A lower bound worked in full for BePH, (4e, 4o)

The model geometry is Cs, with these bond lengths in Å: Be–P 1.90; P–H 1.46. Angle: H–P–Be 77°. H is the Coulomb Hamiltonian of 4 electrons in the 4 natural orbitals of a ¹A′ CASSCF/cc-pVTZ solution, with 8 inner orbitals (7 a′, 1 a″) kept full.

Orbitals (Cs labels; main atomic weights):
1 (a″): π(Be–P); P 3p 82%, Be 2p 18%
2 (a′): σ(Be–P); P 3p 55%, Be 2s 32%
3 (a′): σ*(Be–P); Be 2s 51%, P 3p 38%
4 (a″): π*(Be–P); Be 2p 75%, P 3p 18%

With E_pq = Σ_σ a†_pσ a_qσ, and leaving out the constant energy of the nuclei and inner orbitals, H = Σ h_pq E_pq + ½ Σ (pq|rs)(E_pq E_rs − δ_qr E_ps). The integrals below, rounded to whole millihartrees (mEh), define this finite model, whose lower bounds say nothing about the continuum. Those not related to them by permutation symmetry are zero.
h₁₁ = −1232, h₂₂ = −1298, h₃₃ = −1039, h₄₄ = −971, h₁₄ = −103, h₂₃ = 146
(11|11) = 346, (22|22) = 342, (33|33) = 331, (44|44) = 328, (11|22) = 313, (11|33) = 287, (11|44) = 315, (22|33) = 315, (22|44) = 315, (33|44) = 306
(12|12) = 24, (13|13) = 14, (14|14) = 78, (23|23) = 93, (24|24) = 47, (34|34) = 31
(11|14) = 39, (11|23) = −41, (12|24) = −1, (12|34) = −21, (13|24) = −16, (13|34) = −7, (14|22) = 29, (14|23) = −67, (14|33) = −4, (14|44) = 9, (22|23) = −51, (23|33) = −2, (23|44) = −12, (24|34) = 12

Enclose its lowest singlet energy E by a trial state and a certificate short enough to check.

Energy bounds are rounded outwards (lower ones down, upper ones up), and floors on eigenvalues and the certificate's constant are rounded down. Gaps come from the printed energies.

The determinant Φ with occupations |2200⟩ has E₀ = 2h₁₁ + 2h₂₂ + (11|11) + (22|22) + 4(11|22) − 2(12|12) = −3168. These orthogonal functions have its spin:
E₃₂E₄₁Φ, with squared norm 4 and coupling to Φ −2(13|24) + 4(14|23) = −236
E₃₂²Φ/2, with coupling to Φ (23|23) = 93, lies −2h₂₂ + 2h₃₃ − (22|22) + (33|33) − 4(11|22) + 4(11|33) + 2(12|12) − 2(13|13) = 423 above it
E₄₁²Φ/2, with coupling to Φ (14|14) = 78
E₄₂²Φ/2, with coupling to Φ (24|24) = 47
E₃₁²E₄₂²Φ/4, with coupling to Φ 0
On Φ and these, H − E₀ has the lower triangle [0; −236, 2368; 93, −226, 423; 78, −226, 0, 466; 47, 74, 31, 24, 540; 0, −236, 78, 93, 14, 969]. The coefficients 1, 0.07, −0.17, −0.12, −0.08, 0.04 give E ≤ −3168 − 49.0693/1.0709 ≤ −3213.82. Full CI, which is numerically exact, gives E ≤ −3219.293, so the correlation energy E₀ − E is 51.293 mEh.

On 4 electrons, H is a sum over pairs of K = (h + h′)/3 + v, where h and h′ act on the pair's two electrons and v is their repulsion. A singlet has on average 3 singlet and 3 triplet pairs. Each costs at least K's lowest eigenvalue for its spin (the D condition). The normalized pair 11 has 2×(−1232)/3 + 346 = −475.3, and 12 has (−1232 − 1298)/3 + 313 ± 24. Here are K's blocks, as rounded lower triangles, each with a floor on its eigenvalues that was proved by exact elimination.
Singlet 11, 14, 22, 23, 33, 44: [−475.3; 6.6, −341.3; 24.0, −1.4, −523.3; 0, −37.0, −3.3, −371.0; 14.0, −9.9, 93.0, 66.0, −361.7; 78.0, −35.8, 47.0, 17.0, 31.0, −319.3] ≥ −574.9
Singlet 12, 13, 24, 34: [−506.3; 7.7, −456.0; −6.3, −88.0, −394.3; −83.0, −45.3, 48.7, −333.0] ≥ −541.0
Triplet 12, 13, 24, 34: [−554.3; 7.7, −484.0; 4.3, 46.0, −488.3; 51.0, 31.3, 24.7, −395.0] ≥ −569.4
Triplet 14, 23: [−497.3; −5.0, −557.0] ≥ −557.5
So E ≥ −3×574.9 − 3×569.4 = −3432.9, a gap of 416% of the correlation energy.

Holes give the Q condition. The full shell has the Fock elements F₁₁ = −1232 + 346 + 2×313 − 24 + 2×287 − 14 + 2×315 − 78 = 828, F₂₂ = −1298 + 342 + 2×313 − 24 + 2×315 − 93 + 2×315 − 47 = 766, F₃₃ = −1039 + 331 + 2×287 − 14 + 2×315 − 93 + 2×306 − 31 = 970, F₄₄ = −971 + 328 + 2×315 − 78 + 2×315 − 47 + 2×306 − 31 = 1073, F₁₄ = 3 and F₂₃ = −25, and the energy tr(h + F) = −903. Its 4 holes have −F for h and the same repulsion, and form 3 singlet and 3 triplet pairs.
Singlet 11, 14, 22, 23, 33, 44: [−206.0; 53.7, −240.7; 24.0, −1.4, −168.7; 0, −37.0, −60.3, −170.7; 14.0, −9.9, 93.0, 9.0, −315.7; 78.0, 11.3, 47.0, 17.0, 31.0, −387.3] ≥ −425.0
Singlet 12, 13, 24, 34: [−194.3; −32.7, −298.3; 27.0, −88.0, −251.0; −83.0, −12.0, 8.3, −344.0] ≥ −388.3
Triplet 12, 13, 24, 34: [−242.3; −32.7, −326.3; −29.0, 46.0, −345.0; 51.0, −2.0, −15.7, −406.0] ≥ −423.1
Triplet 14, 23: [−396.7; −5.0, −356.7] ≥ −397.4
So E ≥ −903 − 3×425.0 − 3×423.1 = −3447.3, a gap of 445%.

Subtracting squares first does better. Let γ_pq = ⟨E_pq⟩ and Γ_pq,rs = Σ_στ ⟨a†_pσ a†_qτ a_sτ a_rσ⟩ = Γ_qp,sr = Γ_rs,pq in a real state, so that ⟨H⟩ = Σ h_pq γ_pq + ½ Σ (pr|qs) Γ_pq,rs. ‖B‖² is ⟨B†B⟩ summed over any spin components, P†_pq = a†_p↑a†_q↓ + a†_q↑a†_p↓ (one term if p = q), and T†_pq creates a normalized triplet pair.
s₁ = ‖E₂₃ − 0.69E₁₄ + 0.34E₃₂ − 0.29E₄₁‖² = 0.0841γ₁₁ + 0.1156γ₂₂ + γ₃₃ + 0.4761γ₄₄ + 0.5602Γ₁₄,₄₁ + 1.1156Γ₂₃,₃₂ + 0.4002Γ₁₁,₄₄ − 1.0492Γ₁₂,₄₃ − 1.5772Γ₁₃,₄₂ + 0.68Γ₂₂,₃₃
s₂ = ‖T†₂₃‖² = 3 − 1.5γ₂₂ − 1.5γ₃₃ + 0.5Γ₂₃,₂₃ − 0.5Γ₂₃,₃₂
s₃ = ‖P†₂₂ + 0.55P†₁₁ + 0.24P†₃₃ + 0.24P†₄₄‖² = 1.4177 − 0.3025γ₁₁ − γ₂₂ − 0.0576γ₃₃ − 0.0576γ₄₄ + 0.15125Γ₁₁,₁₁ + 0.5Γ₂₂,₂₂ + 0.0288Γ₃₃,₃₃ + 0.0288Γ₄₄,₄₄ + 0.55Γ₁₁,₂₂ + 0.132Γ₁₁,₃₃ + 0.132Γ₁₁,₄₄ + 0.24Γ₂₂,₃₃ + 0.24Γ₂₂,₄₄ + 0.0576Γ₃₃,₄₄
s₄ = ‖P†₁₂ + 0.51P†₂₄ − 0.17P†₃₄‖² = 2.578 − γ₁₁ − 1.2601γ₂₂ − 0.0289γ₃₃ − 0.289γ₄₄ − 1.02γ₁₄ + 0.1734γ₂₃ + Γ₁₂,₁₂ + Γ₁₂,₂₁ + 0.2601Γ₂₄,₂₄ + 0.2601Γ₂₄,₄₂ + 0.0289Γ₃₄,₃₄ + 0.0289Γ₃₄,₄₃ + 1.02Γ₁₂,₂₄ − 0.34Γ₁₂,₃₄ + 1.02Γ₁₂,₄₂ − 0.34Γ₁₂,₄₃ − 0.1734Γ₂₄,₃₄ − 0.1734Γ₂₄,₄₃
s₅ = ‖P†₁₁ + 0.49P†₁₄ − 0.21P†₂₂ − 0.1P†₂₃‖² = 1.5443 − 1.2401γ₁₁ − 0.0541γ₂₂ − 0.01γ₃₃ − 0.2401γ₄₄ − 0.98γ₁₄ − 0.042γ₂₃ + 0.5Γ₁₁,₁₁ + 0.2401Γ₁₄,₁₄ + 0.2401Γ₁₄,₄₁ + 0.02205Γ₂₂,₂₂ + 0.01Γ₂₃,₂₃ + 0.01Γ₂₃,₃₂ + 0.98Γ₁₁,₁₄ − 0.21Γ₁₁,₂₂ − 0.2Γ₁₁,₂₃ − 0.2058Γ₁₄,₂₂ − 0.098Γ₁₄,₂₃ − 0.098Γ₁₄,₃₂ + 0.042Γ₂₂,₂₃
s₆ = ‖P†₂₃ − 0.9P†₂₂ − 0.44P†₁₄ + 0.12P†₁₁‖² = 3.2116 − 0.208γ₁₁ − 1.81γ₂₂ − γ₃₃ − 0.1936γ₄₄ + 0.1056γ₁₄ + 1.8γ₂₃ + 0.0072Γ₁₁,₁₁ + 0.1936Γ₁₄,₁₄ + 0.1936Γ₁₄,₄₁ + 0.405Γ₂₂,₂₂ + Γ₂₃,₂₃ + Γ₂₃,₃₂ − 0.1056Γ₁₁,₁₄ − 0.108Γ₁₁,₂₂ + 0.24Γ₁₁,₂₃ + 0.792Γ₁₄,₂₂ − 0.88Γ₁₄,₂₃ − 0.88Γ₁₄,₃₂ − 1.8Γ₂₂,₂₃
s₇ = ‖E₂₄ − 0.25E₂₁ + 0.14E₄₂ − 0.03E₃₁‖² = 0.0634γ₁₁ + 0.0196γ₂₂ + γ₄₄ − 0.5γ₁₄ + 0.0625Γ₁₂,₂₁ + 0.0009Γ₁₃,₃₁ + 1.0196Γ₂₄,₄₂ − 0.5Γ₁₂,₂₄ + 0.015Γ₁₂,₃₁ − 0.06Γ₁₂,₃₄ − 0.07Γ₁₄,₂₂ − 0.0084Γ₁₄,₃₂ + 0.28Γ₂₂,₄₄
s₈ = ‖E₁₄ − 0.35E₃₃ + 0.21E₄₁ − 0.17E₃₂‖² = 0.0441γ₁₁ + 0.0289γ₂₂ + 0.1225γ₃₃ + γ₄₄ + 0.119γ₂₃ + 1.0441Γ₁₄,₄₁ + 0.0289Γ₂₃,₃₂ + 0.1225Γ₃₃,₃₃ + 0.42Γ₁₁,₄₄ − 0.34Γ₁₂,₄₃ − 0.0714Γ₁₃,₄₂ − 0.847Γ₁₃,₄₃ + 0.119Γ₂₃,₃₃
s₉ = ‖E₁₃ − 0.38E₂₄‖² = γ₃₃ + 0.1444γ₄₄ + Γ₁₃,₃₁ + 0.1444Γ₂₄,₄₂ − 0.76Γ₁₄,₃₂

In ⟨H⟩ − 84.5s₁ − 43.5s₂ − 62s₃ − 34.1s₄ − 53s₅ − 22s₆ − 59s₇ − 47s₈ − 14.5s₉, these coefficients change:
constant: −3×43.5 − 1.4177×62 − 2.578×34.1 − 1.5443×53 − 3.2116×22 ≥ −458.82
γ₁₁: −1232 − 0.0841×84.5 + 0.3025×62 + 34.1 + 1.2401×53 + 0.208×22 − 0.0634×59 − 0.0441×47 ≈ −1121.76
γ₂₂: −1298 − 0.1156×84.5 + 1.5×43.5 + 62 + 1.2601×34.1 + 0.0541×53 + 1.81×22 − 0.0196×59 − 0.0289×47 ≈ −1097.38
γ₃₃: −1039 − 84.5 + 1.5×43.5 + 0.0576×62 + 0.0289×34.1 + 0.01×53 + 22 − 0.1225×47 − 14.5 ≈ −1051.42
γ₄₄: −971 − 0.4761×84.5 + 0.0576×62 + 0.289×34.1 + 0.2401×53 + 0.1936×22 − 59 − 47 − 0.1444×14.5 ≈ −1088.91
γ₁₄: −206 + 1.02×34.1 + 0.98×53 − 0.1056×22 + 0.5×59 ≈ −92.1
γ₂₃: 292 − 0.1734×34.1 + 0.042×53 − 1.8×22 − 0.119×47 ≈ 243.12
Γ₁₁,₁₁: 173 − 0.15125×62 − 0.5×53 − 0.0072×22 ≈ 136.96
Γ₁₂,₁₂: 313 − 34.1 = 278.9
Γ₁₂,₂₁: 24 − 34.1 − 0.0625×59 ≈ −13.79
Γ₁₃,₃₁: 14 − 0.0009×59 − 14.5 ≈ −0.55
Γ₁₄,₁₄: 315 − 0.2401×53 − 0.1936×22 ≈ 298.02
Γ₁₄,₄₁: 78 − 0.5602×84.5 − 0.2401×53 − 0.1936×22 − 1.0441×47 ≈ −35.39
Γ₂₂,₂₂: 171 − 0.5×62 − 0.02205×53 − 0.405×22 ≈ 129.92
Γ₂₃,₂₃: 315 − 0.5×43.5 − 0.01×53 − 22 = 270.72
Γ₂₃,₃₂: 93 − 1.1156×84.5 + 0.5×43.5 − 0.01×53 − 22 − 0.0289×47 ≈ −3.41
Γ₂₄,₂₄: 315 − 0.2601×34.1 ≈ 306.13
Γ₂₄,₄₂: 47 − 0.2601×34.1 − 1.0196×59 − 0.1444×14.5 ≈ −24.12
Γ₃₃,₃₃: 165.5 − 0.0288×62 − 0.1225×47 ≈ 157.96
Γ₃₄,₃₄: 306 − 0.0289×34.1 ≈ 305.01
Γ₃₄,₄₃: 31 − 0.0289×34.1 ≈ 30.01
Γ₄₄,₄₄: 164 − 0.0288×62 ≈ 162.21
Γ₁₁,₁₄: 78 − 0.98×53 + 0.1056×22 ≈ 28.38
Γ₁₁,₂₂: 24 − 0.55×62 + 0.21×53 + 0.108×22 ≈ 3.41
Γ₁₁,₂₃: 0.2×53 − 0.24×22 = 5.32
Γ₁₁,₃₃: 14 − 0.132×62 ≈ 5.82
Γ₁₁,₄₄: 78 − 0.4002×84.5 − 0.132×62 − 0.42×47 ≈ 16.26
Γ₁₂,₂₄: −2 − 1.02×34.1 + 0.5×59 ≈ −7.28
Γ₁₂,₃₁: −0.015×59 ≈ −0.89
Γ₁₂,₃₄: −32 + 0.34×34.1 + 0.06×59 ≈ −16.87
Γ₁₂,₄₂: 58 − 1.02×34.1 ≈ 23.22
Γ₁₂,₄₃: −134 + 1.0492×84.5 + 0.34×34.1 + 0.34×47 ≈ −17.77
Γ₁₃,₄₂: −134 + 1.5772×84.5 + 0.0714×47 ≈ 2.63
Γ₁₃,₄₃: −8 + 0.847×47 ≈ 31.81
Γ₁₄,₂₂: −2 + 0.2058×53 − 0.792×22 + 0.07×59 ≈ −4.39
Γ₁₄,₂₃: −42 + 0.098×53 + 0.88×22 ≈ −17.45
Γ₁₄,₃₂: −32 + 0.098×53 + 0.88×22 + 0.0084×59 + 0.76×14.5 ≈ 4.07
Γ₂₂,₂₃: −102 − 0.042×53 + 1.8×22 ≈ −64.63
Γ₂₂,₃₃: 93 − 0.68×84.5 − 0.24×62 = 20.66
Γ₂₂,₄₄: 47 − 0.24×62 − 0.28×59 = 15.6
Γ₂₃,₃₃: −4 − 0.119×47 ≈ −9.59
Γ₂₄,₃₄: −24 + 0.1734×34.1 ≈ −18.09
Γ₂₄,₄₃: 24 + 0.1734×34.1 ≈ 29.91
Γ₃₃,₄₄: 31 − 0.0576×62 ≈ 27.43
Sharing each, unrounded, among its equal moments gives new integrals, and a new K.
Singlet 11, 14, 22, 23, 33, 44: [−473.91; −1.64, −474.27; 3.41, −3.10, −471.74; 3.76, −6.69, 11.61, −448.95; 5.82, −9.90, 20.66, 50.52, −385.03; 16.26, −8.98, 15.60, 16.97, 27.43, −401.51] ≥ −477.73
Singlet 12, 13, 24, 34: [−474.60; −0.92, −437.95; −7.38, −19.69, −446.75; −17.32, −6.45, 46.43, −378.42] ≥ −477.74
Triplet 12, 13, 24, 34: [−447.03; −0.04, −436.84; 0.10, −22.31, −398.51; 0.45, −7.55, 16.52, −438.44] ≥ −447.10
Triplet 14, 23: [−403.48; −10.76, −442.14] ≥ −444.94
So E ≥ −458.82 − 3×477.74 − 3×447.10 = −3233.34, a gap of 27%, and with the short trial state −3233.34 ≤ E ≤ −3213.82.

What each square buys, with the weights optimized afresh each time:
square | E ≥ with those up to it | E ≥ with all but it
s₁ | −3364.3 | −3357.8
s₂ | −3288.3 | −3277.2
s₃ | −3274.7 | −3273.1
s₄ | −3263.0 | −3270.4
s₅ | −3253.6 | −3251.4
s₆ | −3248.0 | −3251.2
s₇ | −3243.9 | −3245.1
s₈ | −3236.4 | −3243.6
s₉ | −3233.1 | −3236.4

A semidefinite program over all squares of aa, a†a† and a†a (DQG) certifies −3222.35 (a gap of 6.0%, in 0.03 s). Adding T1 and T2′, the sums of two squares of cubic operators whose three-electron terms cancel, gives −3219.551 (a gap of 0.50%, in 0.08 s).